Bounds on the charge gap of a C₁₂H₁₂ non-Kekulé diradical with one pentagon in the Hubbard model

The molecule is C₁₂H₁₂, with the SMILES [CH2]C=CC1=CC([CH2])=CC1=CC=C. Its 12 carbons, numbered in that order, have one π orbital each, and the 12 bonds are 1–2–…–7, 8–9–10–11–12, 4–9 and 6–8. The Hamiltonian is H = −t Σ hᵢⱼ + U Σ nᵢ↑nᵢ↓, where hᵢⱼ = Σσ (c†ᵢσ cⱼσ + h.c.) hops along a bond. Here t = 1 and U = 2, so energies are in units of t.

E(N) is the lowest energy of this finite lattice model with N π electrons and any spin. We bound Δ = E(13) + E(11) − 2E(12), the model's ionization energy less its electron affinity.

Bounds are rounded outwards (lower ones down, upper ones up). Differences and percentages come from the printed numbers.

The Hückel levels are −2.3329, −1.5764, −1.5574, −1, −0.7475, 0 (twice), 0.4809, 1.1971, 1.4937, 1.9156 and 2.1268, so 12 free electrons leave an open shell, with two in the two orbitals at 0.

energy | N = 11 | N = 12 | N = 13 | second difference
free electrons | −14.4284 | −14.4284 | −14.4284 | 0.0000
least interaction energy | 0 | 0 | 2 | 2
best determinant found (upper bounds) | −9.569 | −8.917 | −7.723 | 0.542
Lanczos vector (upper bounds) | −10.343 | −9.621 | −8.381 | 0.518

The Lanczos vectors have spins 1/2, 1 and 1/2. To prove Δ > 0, lower bounds on E(11) and E(13) must add up to more than 2×(−9.621) = −19.242. For each N we minimize ⟨H⟩ over moments for which ⟨A†B⟩ is a positive semidefinite matrix and ⟨A†(Σnᵢ − N)⟩ = 0, averaging over the symmetry (1↔12, 2↔11, 3↔10, 4↔9, 5↔8), and verify the dual solution in interval arithmetic. For N = 11 and 13 every multiplet has a member with total Sᶻ = ½, so that is fixed too. Rung 0 draws A and B from 1, cᵢσ, nᵢ, nᵢ↑nᵢ↓, cᵢ↑cᵢ↓ and the spins Sᵢ, and each later rung adds a family, all together with adjoints, spin-rotated images and i ↔ j.

rung | added | most moments | seconds | E(11) ≥ | E(12) ≥ | E(13) ≥ | Δ ≥ | Δ ≤
0 | – | 474 | 0.8 | −14.426 | −14.414 | −12.429 | −7.613 | 10.104
1 | nᵢ↓cᵢ↑ on the 12 atoms | 680 | 1.3 | −11.065 | −10.415 | −9.146 | −0.969 | 2.106
2 | Sᶻᵢcⱼ↑ + S⁻ᵢcⱼ↓ on the 12 bonds | 1442 | 7.6 | −10.709 | −9.984 | −8.771 | −0.238 | 1.244
3 | Sᶻᵢcₖ↑ + S⁻ᵢcₖ↓ on the 15 pairs i, k two bonds apart | 3108 | 47 | −10.571 | −9.845 | −8.633 | 0.038 | 0.966
4 | c†ᵢσ cⱼσ′ and cᵢσ cⱼσ′ on the 12 bonds | 4103 | 97 | −10.567 | −9.841 | −8.629 | 0.046 | 0.958

Rung 3 is the first to prove Δ > 0. By the last, 12 electrons are favoured over both 11 and 13 for every chemical potential between −9.621 + 10.567 = 0.946 and −8.629 + 9.621 = 0.992. The last brackets on the three energies are 0.224, 0.220 and 0.248 wide, which makes that on Δ 0.912 wide, or 176% of the trial states' |Δ|.

Rung 2 gives these bounds when it is told less about the sector.

rung 2 with | E(11) ≥ | E(12) ≥ | E(13) ≥ | Δ ≥ | Δ ≤
no condition on Sᶻ | −10.771 | −9.984 | −8.819 | −0.348 | 1.244
only ⟨Σnᵢ⟩ = N | −10.771 | −9.984 | −8.819 | −0.348 | 1.244

These are some of the last rung's uncertified moments, with the symmetry-averaged trial states' in brackets.

moment | N = 11 | N = 12 | N = 13
⟨n₁⟩ | 0.903 (0.894) | 0.989 (0.990) | 1.071 (1.059)
⟨n₂⟩ | 0.945 (0.954) | 0.996 (0.997) | 1.047 (1.033)
⟨n₃⟩ | 0.871 (0.845) | 0.981 (0.980) | 1.082 (1.074)
⟨n₄⟩ | 0.948 (0.961) | 1.013 (1.012) | 1.088 (1.082)
⟨n₅⟩ | 0.907 (0.891) | 1.022 (1.033) | 1.137 (1.192)
⟨n₆⟩ | 0.951 (0.970) | 1.010 (1.006) | 1.077 (1.077)
⟨n₇⟩ | 0.899 (0.941) | 0.988 (0.970) | 1.074 (1.042)
Σ⟨nᵢ↑nᵢ↓⟩ | 1.460 (1.610) | 1.843 (1.940) | 2.445 (2.577)

For other values of U rung 2 gives:

U | E(11) | E(12) | E(13) | Δ ≥ | trial Δ | Δ ≤
1 | [−12.317, −12.164] | [−11.968, −11.793] | [−11.356, −11.173] | −0.087 | 0.249 | 0.599
4 | [−8.555, −7.843] | [−7.187, −6.590] | [−4.625, −3.932] | 0.000 | 1.405 | 2.599
8 | [−6.431, −5.484] | [−4.323, −3.766] | [1.529, 2.418] | 2.630 | 4.466 | 5.580
16 | [−4.901, −3.953] | [−2.292, −1.961] | [11.088, 11.978] | 10.109 | 11.947 | 12.609